When does the tail 1/r⁸ outside a hard core first bind in two dimensions, |m| = 1? Pointwise and averaged bounds

Take H = −∇² − g v(r) (ħ = 1, mass ½) in the continuum in two dimensions, with v(r) = 1/r⁸ outside a hard core at r = 1, where the wavefunction vanishes. Bound states with |m| = 1 appear at g = g₁, g₂, …. Write the radial function at zero energy as f/r, and bound g₁ by iterating from f₀ = 1 − 1/r². Compare the start 1 − 1/r⁴, and the case of |m| = 2.

Bounds are rounded outwards (lower ones down, upper ones up), and Temple's parameter ρ is rounded down. Errors and gaps come from the printed numbers.

Let h = Gf be the bounded solution of −h″ + h′/r = v f with h(1) = 0. G has a positive kernel and eigenvalues 1/gⱼ, so g₁ lies between the extremes of f/Gf for any positive f (Collatz–Wielandt). Put fₙ₊₁ = Gfₙ.

v f₀ = 1/r⁸ − 1/r¹⁰
f₁ = 1/120 − 1/(48r⁶) + 1/(80r⁸)
f₀/f₁ has an interior minimum just above 71.4 at r ≈ 1.2, and has its maximum 1/(1/120) = 120 at r = ∞.
v f₁ = 1/(120r⁸) − 1/(48r¹⁴) + 1/(80r¹⁶)
f₂ = 17/161280 − 1/(5760r⁶) + 1/(8064r¹²) − 1/(17920r¹⁴)
f₁/f₂ has an interior minimum just above 74.5 at r ≈ 1.07, and has its maximum (1/120)/(17/161280) = 1344/17 ≈ 79.059 at r = ∞. Then f₃ and f₄ are found in the same way, but not written out.

G is symmetric, so aᵢ₊ⱼ = ∫₁^∞ v fᵢ fⱼ dr/r depends only on i + j, and each aₖ/aₖ₊₁ is a Rayleigh quotient above g₁.
a₀ = 1/8 − 1/5 + 1/12 = 1/120 ≈ 0.008333333
a₁ = 1/960 − 1/1200 − 1/672 + 1/480 − 1/1440 = 11/100800 ≈ 0.0001091270, a₀/a₁ = 840/11 ≈ 76.36364
a₂ = 17/1290240 − 17/1612800 − 1/80640 + 1/92160 + 1/161280 − 29/3548160 + 1/430080 = 17/11827200 ≈ 1.437365×10⁻⁶, a₁/a₂ = 3872/51 ≈ 75.92157
a₃ = 6527/344408064000 ≈ 1.895136×10⁻⁸, a₂/a₃ = 495040/6527 ≈ 75.84495
a₄ ≈ 2.4992085×10⁻¹⁰, a₃/a₄ = 5326032/70237 ≈ 75.82943

Temple's inequality needs a number ρ ≤ g₂. Here Tr G = ∫₁^∞ r v (1 − 1/r²) dr/2 = 1/48 ≈ 0.020833, so g₁ ≤ a₁/a₂ ≤ 75.93 gives g₂ ≥ 1/(1/48 − 1/75.93) ≥ 130. With ρ = 130, g₁ ≥ (ρaₖ₊₁ − aₖ)/(ρaₖ₊₂ − aₖ₊₁) if the numerator is positive, and k = 0 gives about 0.00585317/0.0000777304. The row for fₙ gives the extremes of fₙ₋₁/fₙ, and then Temple's lower and Rayleigh's upper bound from the unrounded moments up to a₂ₙ, each pair with its relative gap.

iterate | least ratio | greatest | gap/g₁ | Temple | Rayleigh | gap/g₁
f₁ | 71.4 | 120.0 | 64% | 75.30 | 75.922 | 0.82%
f₂ | 74.5 | 79.1 | 6.1% | 75.807 | 75.8295 | 0.030%
f₃ | 75.42 | 76.37 | 1.3% | 75.82422 | 75.82529 | 0.0014%
f₄ | 75.72 | 75.94 | 0.29% | 75.825018 | 75.825075 | 0.000075%

A validated node count gives 75.8250623 < g₁ < 75.8250624, and g₂ ≈ 327.5. Measured from the middle of that interval, the last step divided the least ratio's error by 3.9 and Rayleigh's by 18. Knowing g₂ ≥ 327 would raise Temple's bound at f₂ to 75.82474, and cut its error from 0.024% to 0.00043%.

Starting instead from f₀ = 1 − 1/r⁴:
v f₀ = 1/r⁸ − 1/r¹²
f₁ = 1/80 − 1/(48r⁶) + 1/(120r¹⁰)
f₀/f₁ has an interior minimum just above 73.7 at r ≈ 1.4, and has its maximum, from the slopes, 4/(1/24) = 96 at r = 1.
v f₁ = 1/(80r⁸) − 1/(48r¹⁴) + 1/(120r¹⁸)
f₂ = 1/6048 − 1/(3840r⁶) + 1/(8064r¹²) − 1/(34560r¹⁶)
f₁/f₂ has an interior minimum just above 75.42 at r ≈ 1.5, and has its maximum, from the slopes, (1/24)/(13/24192) = 1008/13 ≈ 77.538 at r = 1.
a₀ = 1/8 − 1/6 + 1/16 = 1/48 ≈ 0.02083333
a₁ = 1/640 − 1/960 − 1/672 + 7/4320 − 1/2640 = 73/266112 ≈ 0.0002743206, a₀/a₁ = 5544/73 ≈ 75.94521
a₂ = 1/48384 − 1/72576 − 1/53760 + 1/69120 + 1/161280 − 37/5806080 + 1/967680 = 1/276480 ≈ 3.616898×10⁻⁶, a₁/a₂ = 5840/77 ≈ 75.84416
So a₁/a₂ gives g₁ ≤ 75.845, an error of 0.026% instead of 0.13%, and f₁/f₂ lies between 75.42 and 77.6, a gap of 2.9% instead of 6.1%.

For |m| = 2, the radial function is f/r², −h″ + 3h′/r = v f with h(1) = 0, and aᵢ₊ⱼ = ∫₁^∞ v fᵢ fⱼ dr/r³. From f₀ = 1 − 1/r²:
v f₀ = 1/r⁸ − 1/r¹⁰
f₁ = 1/160 − 1/(60r⁶) + 1/(96r⁸)
f₀/f₁ has an interior minimum just above 98.8 at r ≈ 1.2, and has its maximum 1/(1/160) = 160 at r = ∞.
v f₁ = 1/(160r⁸) − 1/(60r¹⁴) + 1/(96r¹⁶)
f₂ = 71/1209600 − 1/(9600r⁶) + 1/(11520r¹²) − 1/(24192r¹⁴)
f₁/f₂ has an interior minimum just above 101.87 at r ≈ 1.2, and has its maximum (1/160)/(71/1209600) = 7560/71 ≈ 106.48 at r = ∞.
a₀ = 1/10 − 1/6 + 1/14 = 1/210 ≈ 0.004761905
a₁ = 1/1600 − 1/1920 − 1/960 + 13/8640 − 1/1920 = 1/21600 ≈ 0.00004629630, a₀/a₁ = 720/7 ≈ 102.8571
a₂ = 223/494208000 ≈ 4.512270×10⁻⁷, a₁/a₂ = 22880/223 ≈ 102.6009
a₃ ≈ 4.399559×10⁻⁹, a₂/a₃ = 26974080/263003 ≈ 102.5619
a₄ ≈ 4.289962×10⁻¹¹, a₃/a₄ = 65346130/637183 ≈ 102.5547
Tr G = 1/60 ≈ 0.016667 and g₁ ≤ a₁/a₂ ≤ 102.7 allow ρ = 144. Temple's quotient at f₂ is about (1.823095×10⁻⁷)/(1.777986×10⁻⁹), so the moments give 102.537 ≤ g₁ ≤ 102.5548, while f₁/f₂ lies between 101.87 and 106.5. These gaps are 0.017% and 4.5% of the node count's g₁ ≈ 102.55.